Random springs in a harmonic simple cubic lattice: the zero-point energy

Atoms of mass 1 on an infinite simple cubic lattice move in three dimensions. A spring along the unit vector d costs ½K(d·(x_i − x_j))², with K = 2 to first neighbours (3 springs per atom) and K = 1 to second neighbours (6 springs per atom). Independently, with probability 1/2, each spring has its stiffness multiplied by 1/4.
Bound the quantum ground-state energy per atom, e, with ħ = 1.

Bounds and ranges, including those in percent, are rounded outwards (lower ends down, upper ends up). Gaps and other percentages come from the printed bounds.

Let ξ = 1 or 1/4 be the factor on a spring's stiffness, so that ξ_k = ⟨ξᵏ⟩ = 5/8, 17/32, 65/128, 257/512. With D the force-constant matrix in mass-weighted coordinates, e = ½ tr √D per atom. This is 4.1245 to 4.1252 if every ξ = 1, and 2.0622 to 2.0626 if every ξ = 1/4. It is jointly concave in the ξ's and, as a trace norm, jointly convex in their square roots. By Jensen's inequality, the uniform crystal with ξ = 5/8 gives e ≤ 3.262, and that with ξ = 9/16 = ⟨√ξ⟩² gives e ≥ 3.093. The latter is also the energy of two pure domains, up to rounding.

At most μ₀ = 3 modes per atom can have ω > 0. The moments μ_k = tr Dᵏ per atom are sums over closed walks on the springs. Staying on one has the weight K(1/m_i + 1/m_j), and stepping to another at the same atom ±K/m times the cosine of their angle. Using one spring j times brings a factor ξ_j:
μ₁ = 24ξ₁ = 15
μ₂ = 72ξ₂ + 156ξ₁² = 1587/16
μ₃ = 240ξ₃ + 1368ξ₁ξ₂ + 798ξ₁³ = 197355/256
μ₄ = 864ξ₄ + 5952ξ₁ξ₃ + 2802ξ₂² + 14460ξ₁²ξ₂ + 3135ξ₁⁴ = 27003471/4096

Now 2e sums ω over the modes, and μ_k sums ω²ᵏ. By Hölder's inequality, e ≤ ½√(μ₀μ₁) ≤ 3.3542 and e ≥ ½√(μ₁³/μ₂) ≥ 2.9166. Polynomials that are nonnegative for ω ≥ 0 and have no odd power beyond ω, summed over the modes, do better:
(ω − 1.5)²(ω − 3)²(ω² + 9ω + 24.75) = ω⁶ − 27ω⁴ + 379.6875ω² − 820.125ω + 501.1875 ≥ 0, so 1640.25e ≤ 501.1875μ₀ + 379.6875μ₁ − 27μ₂ + μ₃, or e ≤ 3.2262.
ω(ω − 2)²(ω − 3)²(31ω³ + 310ω² + 1111ω + 1500) = 31ω⁸ − 842ω⁶ + 8623ω⁴ − 50004ω² + 54000ω ≥ 0, so 108000e ≥ 50004μ₁ − 8623μ₂ + 842μ₃ − 31μ₄, or e ≥ 3.1435.

Such polynomials with n double roots need the moments up to μ_2n, and the best roots are Gauss nodes. The moments are exact, from an expansion in the fluctuations of ξ with the listed number of terms.
n | μ_2n/μ_(2n−1) | terms | e ≥ | e ≤ | gap/upper bound | seconds from n − 1 to n
2 | 8.55 | 5208 | 3.144 | 3.224 | 2.5% | 0.02
3 | 9.47 | 156084 | 3.1872 | 3.2109 | 0.74% | 0.5
In all, 3.1872 ≤ e ≤ 3.2109.

The random mixture lies 3.0% to 3.9% above two pure domains. At other probabilities, with n = 3:
probability | μ₁ | μ₂ | e ≥ | e ≤ | excess over domains
0.1 | 22.2 | 198.7275 | 3.9417 | 3.9592 | 0.5% to 1.1%
0.25 | 19.5 | 158.11 | 3.6733 | 3.6928 | 1.7% to 2.4%
0.75 | 10.5 | 51.234375 | 2.6458 | 2.6721 | 2.6% to 3.7%
0.9 | 7.8 | 27.7275 | 2.2934 | 2.3171 | 1.0% to 2.2%